Weighted cluster bounds for the Hubbard model on a chain with four-rings and six sites per cell at n = 1

Spin-½ electrons move on an infinite one-dimensional lattice with sites A, B, C, D, E and F in each cell. Each cell's bonds, with the far end's cell offset in brackets, are of three types:
  α: A–C, B–D
  β: B–C, C–B(1)
  γ: B–E, C–F, B–E(1), F–C(1)
Coordination numbers are 1 for A and D, 5 for B and C, and 2 for E and F.

  H = −Σ_bonds t T_ij + Σ_sites (U/2) q_i²,

with T_ij = Σ_σ (c†_iσ c_jσ + h.c.) and q_i = n_i − 1. Here t = 1 and U = 4. There is n = 1 electron per site, and e is the ground-state energy per site. How well do clusters of 2 to 8 sites, and stars, bound e from below?

Bounds are rounded outwards (lower ones down, upper ones up), and levels are rounded down unless marked “about”. Unless stated otherwise, gaps and percentages come from the printed numbers.

Single bonds. Sharing each site's terms equally among its bonds writes H as a sum of two-site operators h.
  α, 2 per cell (1 = A, 2 = C): h = −T_12 + 2 q_1² + 0.4 q_2². With N = 0 to 4 electrons the lowest levels are 2.4, 1.2 − 0.2√41 ≥ −0.0807, 1.2 − 0.4√34 ≥ −1.1324, 1.2 − 0.2√41 ≥ −0.0807 and 2.4.
  β, 2 per cell (1 = B, 2 = C): h = −T_12 + 0.4(q_1² + q_2²). The levels are 0.8, −0.6, 0.4 − 0.4√26 ≥ −1.6397, −0.6 and 0.8.
  γ, 4 per cell (1 = B, 2 = E): h = −T_12 + 0.4 q_1² + q_2². The levels are 1.4, 0.7 − 0.1√109 ≥ −0.3441, 0.7 − 0.1√449 ≥ −1.4190, 0.7 − 0.1√109 ≥ −0.3441 and 1.4.
The minima add, so e ≥ [2 × (−1.1324) + 2 × (−1.6397) + 4 × (−1.419)]/6 ≥ −1.8701.

Stars. Give each site its own terms and half of each of its bonds. Its neighbours then enter through a single orbital 2, with hopping ½√(Σt²).
  A and D: Σt² = 1², so h = −0.5 T_12 + 2 q_1², with lowest levels 2, 1 − 0.5√5 ≥ −0.1181, 1 − √2 ≥ −0.4143, 1 − 0.5√5 ≥ −0.1181 and 2 for N = 0 to 4.
  B and C: Σt² = 5 × 1², so h = −√1.25 T_12 + 2 q_1², with lowest levels 2, −0.5, 1 − √6 ≥ −1.4495, −0.5 and 2 for N = 0 to 4.
  E and F: Σt² = 2 × 1², so h = −√0.5 T_12 + 2 q_1², with lowest levels 2, 1 − 0.5√6 ≥ −0.2248, 1 − √3 ≥ −0.7321, 1 − 0.5√6 ≥ −0.2248 and 2 for N = 0 to 4.
So e ≥ [2 × (−0.4143) + 2 × (−1.4495) + 2 × (−0.7321)]/6 = −0.8653.

Upper bounds come from trial states. Uncorrelated sites, filled at random so as to minimize just the on-site terms, have energy 0. A Hartree–Fock state (local spins up to 0.45, hardly any net spin) gives e ≤ −0.5540. Matrix-product states of bond dimension 16, 40 and 100 give e ≤ −0.5959, −0.6085 and −0.6111. A gap is the distance from a lower bound to −0.6111, relative to the energy 0.6111 gained over the uncorrelated sites.

Anderson's clusters. Averaging a ground state over the lattice's symmetries keeps its energy and gives equivalent terms equal means. The equivalent sites are A ~ D, B ~ C and E ~ F. So if a cluster operator h has the same total coefficient, for each type of term, as one cell of H, then 6e = ⟨h⟩, which is at least the lowest level λ of h over all sectors of particle number and Sᶻ. Particle–hole symmetry makes a chemical potential unnecessary. A cluster's means refer to the lowest state of h, or to a mixture if there are several. Several clusters (I, II, …) may share h, and then their λ add. In equal sharing, each of them counts once for every symmetric copy that it has per cell. The table gives the lower bound on e when each total is shared equally, and when the shares are optimized. Sites are named by position, so B1 is site B of cell 1.
row | sites | shape | bonds | largest sector | equal weights | optimized | gap | seconds
(a) | A0 B0 C0; A0 C0 F0 | path; path | 1α 1β; 1α 1γ | 9 | −1.5114 | −1.5073 | 147% | <0.1
(b) | A0 B0 C0 E1 | path | 1α 1β 1γ | 36 | −1.3530 | −1.3361 | 119% | <0.1
(c) | A0 C0 F0 B1 | star | 1α 1β 1γ | 36 | −1.1298 | −1.0462 | 71% | <0.1
(d) | A0 B0 C0 B1 E1 | 4-ring, one dangling site | 1α 2β 2γ | 100 | −0.9693 | −0.9679 | 58% | <0.1
(e) | A0 B0 C0 D0 B1 E1 | 4-ring, two dangling sites | 2α 2β 2γ | 400 | −0.9019 | −0.8324 | 36% | 0.8
(f) | C0 B1 C1 D1 E1 E2 | star | 1α 2β 2γ | 400 | −0.8663 | −0.7357 | 20% | 0.2
(g) | A0 B0 C0 F0 B1 C1 E1 | two 4-rings, one dangling site | 1α 3β 4γ | 1225 | −0.9042 | −0.7952 | 30% | 2
(h) | C0 F0 B1 C1 D1 E1 E2 | 4-ring, three dangling sites | 1α 2β 4γ | 1225 | −0.8167 | −0.7159 | 17% | 0.8
(i) | A0 B0 C0 F0 B1 C1 D1 E1 | two 4-rings, two dangling sites | 2α 3β 4γ | 4900 | −0.8561 | −0.7895 | 29% | 9
With equal weights (g) and (i) each lose to some smaller cluster. Optimized, (f) with 6 sites beats every equal-weight row. At equal size, optimized (f) beats (e) and (h) beats (g) despite having fewer bonds.

Number the sites as listed, from 1. Row (a) has bonds α 13, β 23 in I and α 12, γ 23 in II. Its optimized weights round to
  h on I = −0.9 T_13 − 2 T_23 + 2.49 q_1² + 0.21 q_2² + 2.4 q_3².
  h on II = −1.1 T_12 − 4 T_23 + 1.51 q_1² + 1.39 q_2² + 4 q_3².
With 0, 1, 2, … electrons the lowest levels are about 5.10, 1.10, −1.76, −3.079, −1.76, 1.10, 5.10 on I; 6.90, −0.08, −4.64, −5.965, −4.64, −0.08, 6.90 on II. The proved minima give e ≥ [−3.0790 − 5.9646]/6 ≥ −1.5073.

Row (e) has bonds α 13 24, β 23 35, γ 26 56. Its optimized weights round to
  h = −0.02 T_13 − 1.98 T_24 − 1.57 T_23 − 0.43 T_35 − 2.8 T_26 − 1.2 T_56 − 0.01 q_1² + 4.01 q_4² + 4.41 q_2² − 0.03 q_3² − 0.38 q_5² + 4 q_6².
The levels are about 12.00, 4.13, −1.73, −4.66, −4.92, −4.993, −4.995, −4.993, −4.92, −4.66, −1.73, 4.13, 12.00. The proved minimum gives e ≥ −4.9946/6 ≥ −0.8325. A separate certificate, not shown, has less rounded coefficients, and its own minimum over all particle numbers gives −0.8324.

Row (f) has bonds α 24, β 12 23, γ 25 26. Its optimized weights round to
  h = −2 T_24 − 2(T_12 + T_23)/2 − 4(T_25 + T_26)/2 + 4 q_4² + 4 q_2² + 4(q_5² + q_6²)/2.
The levels are about 12.00, 4.88, −0.37, −2.83, −4.24, −4.414, −4.414, −4.414, −4.24, −2.83, −0.37, 4.88, 12.00. The proved minimum gives e ≥ −4.4141/6 ≥ −0.7357.

Row (h) has bonds α 35, β 13 34, γ 12 24 36 37. In its certificate, h is the sum over rows of the coefficient times the average of the operators.
operators | equal share | mean at equal shares (uncertified) | optimized coefficient, rounded
T_ij on γ bonds, total −4:
  T_12, T_24 | 1/2 | 1.13 | −1.1
  T_36, T_37 | 1/2 | 0.74 | −2.9
q_i² on B and C, total 4:
  q_1², q_4² | 2/3 | 0.20 | 0
  q_3² | 1/3 | 0.34 | 4
q_i² on E and F, total 4:
  q_2² | 1/3 | 0.28 | 2.42
  q_6², q_7² | 2/3 | 0.10 | 1.58
The terms that leave no choice add −2 T_35 − 2(T_13 + T_34)/2 + 4 q_5².
The levels are about 12.00, 5.42, 0.85, −1.78, −3.20, −3.81, −4.295, −4.295, −4.295, −3.81, −3.20, −1.78, 0.85, 5.42, 12.00. The proved minimum gives e ≥ −4.2949/6 ≥ −0.7159. Equal weights let ⟨T_12⟩ exceed ⟨T_36⟩ by 0.39, and the optimum brings both to about 0.95.

Reweighting (h) gains 0.1008, or 49% of its gap at equal weights. By the unrounded bounds of separate runs, reweighting only q_i² gives 90% of that gain and only T_ij gives 22%.

The gap 0.1048 of (h) splits among the terms of H by the difference of their uncertified means:
term | coefficient per site | mean in the bound | in the best trial state | part of the gap
T_ij on α bonds | −1/3 | 0.835 | 0.938 | −0.034
T_ij on β bonds | −1/3 | 0.568 | 0.485 | 0.028
T_ij on γ bonds | −2/3 | 0.952 | 0.766 | 0.124
q_i² on A and D | 2/3 | 0.106 | 0.112 | 0.004
q_i² on B and C | 2/3 | 0.309 | 0.285 | −0.016
q_i² on E and F | 2/3 | 0.165 | 0.164 | −0.001

Result: −0.7159 ≤ e ≤ −0.6111, a gap of 17%. The lower bound comes from row (h), as worked above. The best mean-field energy found, −0.5540, is too high by 0.0571 to 0.1619.